Six neutrons in the 0h11/2 shell with a Gaussian force: bounds on the lowest I = 12 level

Six neutrons occupy one j = 11/2 orbit, a finite basis of 12 states, as in the simplest model of ¹²⁶Sn on a ¹²⁰Sn core. In MeV,
H = −2 n₀ − 1.26 n₂ − 0.5 n₄ − 0.06 n₆ + 0.28 n₈ + 0.79 n₁₀,
where n_J counts the pairs of angular momentum J = 0, 2, …, 10. The pair energies come, scaled and rounded, from an attraction ∝ exp(−r²/μ²) in even partial waves, and a repulsion half as strong in odd ones, with μ = 1.5 in units of the oscillator length. Bound E, the lowest of the four levels with total spin I = 12.

Bounds are rounded outwards (lower ones down, upper ones up), and the certificate's collected terms down. Gaps and percentages come from the printed numbers.

⟨H⟩ depends only on the mean n_J ≥ 0, so minimizing it under any conditions that every state obeys bounds E from below. There are 6·5/2 = 15 pairs, so E ≥ 15·(−2) = −30. Written as a sum over pairs, I² fixes X = 6 n₂ + 20 n₄ + 42 n₆ + 72 n₈ + 110 n₁₀ at I(I + 1) + 6·4·j(j + 1) = 156 + 858 = 1014. These sum rules give −4.29, at n₀ = 318/55 and n₁₀ = 507/55.

The square of the rank-k multipole operator (k = 2, …, 11) can't be negative. Recoupled into pairs, it is G_k = 6 + 2 Σ R_k(J) n_J ≥ 0, with R_k(J) = −12{11/2 11/2 J; 11/2 11/2 k} (a 6j symbol). With v particles unpaired (the seniority), the quasi-spin Casimir gives n₀ = (6 − v)(8 − v)/24. The levels divide into 2 with v = 4 and 2 with v = 6, so n₀ ≤ 1/3.

Of these 11 inequalities the minimum violates six. Each step imposes the violated one that raises the bound most. Only the closest runners-up are named, and bounds come from the unrounded minima.
1. G₃ = 6 − (6006 n₀ + 3198 n₂ − 1058 n₄ − 2730 n₆ + 294 n₈ + 2574 n₁₀)/3003 is −13.5 there. Imposing G₃ ≥ 0 gives E ≥ 0.48, at n₀ = 186/77, n₆ ≈ 5.45 and n₁₀ ≈ 7.14. In its place, G₁₁ (which was −5.6) would give −0.62, G₅ (which was −12) would give −0.74 and n₀ ≤ 1/3 would give −0.90.
2. Imposing n₀ ≤ 1/3 gives E ≥ 1.28, at n₀ = 1/3, n₂ ≈ 2.86, n₆ ≈ 4.43 and n₁₀ ≈ 7.37. In its place, G₉ (which was −3.1) would give 0.82 and G₅ (which was −7.3) would give 0.78.
3. G₅ = 6 − (14586 n₀ − 102 n₂ − 5695 n₄ + 4953 n₆ − 2445 n₈ + 4851 n₁₀)/7293 is −2.54 there. Imposing G₅ ≥ 0 gives E ≥ 1.34, at n₀ = 1/3, n₂ ≈ 2.65, n₆ ≈ 3.27, n₈ ≈ 2.66 and n₁₀ ≈ 6.08.
Now all 11 hold. For a certificate, subtract the conditions with rounded multipliers, collect terms, and give all 15 pairs the lowest coefficient:
H ≥ H − 0.2638 G₃ − 0.3271 (1/3 − n₀) − 0.02488 G₅ − 0.01935 (X − 1014)
≥ 17.7797 − 1.0956 n₀ − 1.0956 n₂ − 0.9994 n₄ − 1.0957 n₆ − 1.0958 n₈ − 1.0959 n₁₀
≥ 17.7797 − 15·1.0959 ≥ 1.34.
Leaving out one group at a time, the linear program falls to −0.90 without the odd-rank G_k and to 0.95 without seniority, and can spare the even-rank G_k.

Trial states in this sector bound E from above. One of greatest G₂, with n_J ≈ 0.33, 1.21, 2.36, 2.06, 3.19, 5.85, gives E ≤ 2.03. The best I = 12 vector in 11 determinants (6 ms), with n_J ≈ 0.33, 1.34, 1.99, 2.37, 3.16, 5.81, gives E ≤ 1.99. The best vector's excess of 0.65 MeV over 1.34 comes from the certificate's terms (multiplier times value in the unrounded state), led by 0.2638·1.47 for G₃ (60%), 0.0965·1.99 for n₄ (30%) and 0.02488·2.49 for G₅ (10%).

For O of the form a†a†a† (T1) or a†a†a (T2), the three-body terms of O†O + OO† ≥ 0 cancel, which leaves 28 matrix conditions on the n_J, of size ≤ 6. Step 3 violates 14, above all T2 at rank 5/2. That one implies −53 n₀ − 66 n₂ + 227 n₄ − 9 n₆ + 39 n₈ − 46 n₁₀ ≥ 0, where step 3 has −398, and this cut alone gives 1.48. With all 28, a minimum (uncertified) has n_J ≈ 0.33, 1.72, 1.48, 2.24, 3.55, 5.68.
conditions | E ≥ | gap | time
sum rules | −4.29 | 225% | <1 ms
linear program | 1.34 | 23% | <1 ms
+ T1 | 1.54 | 16% | 10 ms
+ T2 | 1.77 | 7.9% | 30 ms
Gaps to the upper bound are shares of the 2.79 MeV spread of the pair energies. So 1.77 ≤ E ≤ 1.99 MeV, with the lower bound from the T2 row, whose own certificate isn't printed.

Adding ⟨H⟩ ≤ 1.99 and extremizing each n_J encloses its mean in the true lowest state.
J | linear program | + T1, T2
0 | 0.00 to 0.34 | 0.00 to 0.34
2 | 0.81 to 3.14 | 1.22 to 2.12
4 | 0.00 to 4.34 | 0.81 to 2.48
6 | 0.00 to 4.30 | 1.81 to 3.04
8 | 0.76 to 8.88 | 2.89 to 5.36
10 | 3.03 to 7.15 | 4.54 to 5.96